Anisotropic Rabi model with a Stark term: which of two sectors lies lower

A doublet (σz = ±1, σ₊ = σ₋† = |↑⟩⟨↓|) couples to an untruncated oscillator a. In units of a's quantum,
H = a†a + 0.25σz + 0.5σz a†a + 0.8(aσ₊ + a†σ₋) + 1.5(a†σ₊ + aσ₋).
E₁ is the lowest energy among the states that H connects to |0,↓⟩ (no quanta), and E₂ the same for |0,↑⟩. Enclose E₂ − E₁.

Bounds, which may include a small safety margin, are rounded outwards (lower ones down, upper ones up), and pivots are rounded down. Gaps come from the printed numbers.

First sector. aσ₊ annihilates |0,↓⟩, and a†σ₊ and a†σ₋ alternately generate |0,↓⟩, |1,↑⟩, |2,↓⟩, |3,↑⟩, |4,↓⟩, …. In this chain d(n) = ⟨n|H|n⟩ and β(n) = ⟨n−1|H|n⟩², counting sites from 0.
|2j,↓⟩: d(2j) = 2j − 0.25 − 0.5(2j) = j − 0.25, β(2j) = 0.64(2j).
|2j+1,↑⟩: d(2j+1) = (2j+1) + 0.25 + 0.5(2j+1) = 3j + 1.75, β(2j+1) = 2.25(2j+1).
Thus d = −0.25, 1.75, 0.75, 4.75, 1.75, 7.75, 2.75, 10.75, … and β = 0, 2.25, 1.28, 6.75, 2.56, 11.25, 3.84, 15.75, ….

Second sector. aσ₋ annihilates |0,↑⟩, and a†σ₋ and a†σ₊ alternately generate |0,↑⟩, |1,↓⟩, |2,↑⟩, |3,↓⟩, |4,↑⟩, ….
|2j,↑⟩: d(2j) = 2j + 0.25 + 0.5(2j) = 3j + 0.25, β(2j) = 2.25(2j).
|2j+1,↓⟩: d(2j+1) = (2j+1) − 0.25 − 0.5(2j+1) = j + 0.25, β(2j+1) = 0.64(2j+1).
Thus d = 0.25, 0.25, 3.25, 1.25, 6.25, 2.25, 9.25, 3.25, … and β = 0, 0.64, 4.5, 1.92, 9, 3.2, 13.5, 4.48, ….

In the first sector, ψ = (46, −38, 50, −27, 23, −10, 7, −2, 1) has Σψ² = 7472 and Σdψ² = −529 + 2527 + 1875 + 3462.75 + 925.75 + 775 + 134.75 + 43 + 3.75 = 9218, and the links subtract 2(1748√2.25 + 1900√1.28 + 1350√6.75 + 621√2.56 + 230√11.25 + 70√3.84 + 14√15.75 + 2√5.12) ≥ 20482.6, so ⟨H⟩ ≤ (9218 − 20482.6)/7472 ≤ −1.507. For any weight q > 0, a link can lower the energy by at most qψ(n)² + (β/q)ψ(n−1)², by a completed square. So H ≥ diag R, with R(n) = d(n) − q(n) − β(n+1)/q(n+1) and q(0) = 0. In the second sector, q(2j) = 1.25(2j) and q(2j+1) = 0.32(2j+1) give
R(2j) = 3j + 0.25 − 1.25(2j) − 2 = 0.5j − 1.75,
R(2j+1) = j + 0.25 − 0.32(2j+1) − 1.8 = 0.36j − 1.87.
Beyond site 8, R(n) ≥ R(9) = −0.43 ≥ x = −1.49, so there the pivots of H − x, eliminated inwards by p(n) = d(n) − x − β(n+1)/p(n+1), are at least q(n). From q(9) = 2.88, rounding down:
p(8): 13.74 − 5.76/2.88 → 11.74
p(7): 4.74 − 18/11.74 → 3.206
p(6): 10.74 − 4.48/3.206 → 9.342
p(5): 3.74 − 13.5/9.342 → 2.294
p(4): 7.74 − 3.2/2.294 → 6.345
p(3): 2.74 − 9/6.345 → 1.321
p(2): 4.74 − 1.92/1.321 → 3.286
p(1): 1.74 − 4.5/3.286 → 0.37
p(0): 1.74 − 0.64/0.37 → 0.01
All are positive, so E₂ ≥ −1.49 > −1.507 ≥ E₁.

Conversely, for E₂, ψ = (23, −50, 32, −34, 16, −12, 5, −3, 1) has Σψ² = 5644 and Σdψ² = 132.25 + 625 + 3328 + 1445 + 1600 + 324 + 231.25 + 29.25 + 12.25 = 7727, and the links subtract 2(1150√0.64 + 1600√4.5 + 1088√1.92 + 544√9 + 192√3.2 + 60√13.5 + 15√4.48 + 3√18) ≥ 16124.1, so ⟨H⟩ ≤ (7727 − 16124.1)/5644 ≤ −1.487. For E₁, q(2j) = 0.4(2j) and q(2j+1) = 1.25(2j+1) give
R(2j) = j − 0.25 − 0.4(2j) − 1.8 = 0.2j − 2.05,
R(2j+1) = 3j + 1.75 − 1.25(2j+1) − 1.6 = 0.5j − 1.1.
Beyond site 9, R(n) ≥ R(10) = −1.05 ≥ x = −1.51, and from q(10) = 4:
p(9): 15.26 − 6.4/4 → 13.66
p(8): 5.26 − 20.25/13.66 → 3.777
p(7): 12.26 − 5.12/3.777 → 10.904
p(6): 4.26 − 15.75/10.904 → 2.815
p(5): 9.26 − 3.84/2.815 → 7.895
p(4): 3.26 − 11.25/7.895 → 1.835
p(3): 6.26 − 2.56/1.835 → 4.864
p(2): 2.26 − 6.75/4.864 → 0.872
p(1): 3.26 − 1.28/0.872 → 1.792
p(0): 1.26 − 2.25/1.792 → 0.004
Hence 0.017 ≤ E₂ − E₁ ≤ −1.487 + 1.51 = 0.023.

With more digits, and the two gaps' sum relative to the splitting of about 0.0201:
last site kept | E₁ | E₂ | both gaps/splitting | decided | time
1 | [−1.85, −1.05] | [−1.86, −0.54] | 105 | no | 5 ms
3 | [−1.65, −1.40] | [−1.60, −1.32] | 26 | no | 5 ms
6 | [−1.5113, −1.5030] | [−1.4915, −1.4838] | 0.80 | yes | 5 ms
9 | [−1.508546, −1.508500] | [−1.488424, −1.488331] | 0.0069 | yes | 8 ms
12 | [−1.50853723, −1.50853697] | [−1.48839929, −1.48839904] | 2.5e-5 | yes | 6 ms
So 0.02013768 ≤ E₂ − E₁ ≤ 0.02013819 from the last row, against 0.5 without the coupling. The last row's upper states have ⟨a†a⟩ ≈ 1.55 and ⟨σz⟩ ≈ −0.387, against ⟨a†a⟩ ≈ 1.78 and ⟨σz⟩ ≈ −0.346 (uncertified).

With the couplings scaled by λ:
λ | E₂ − E₁
0.25 | [0.321, 0.322]
0.5 | [0.177, 0.178]
0.75 | [0.0736, 0.0737]
1 | [0.0201, 0.0202]
1.25 | [0.00353, 0.00354]
1.5 | [0.000404, 0.000405]
2 | [0.00000144, 0.00000145]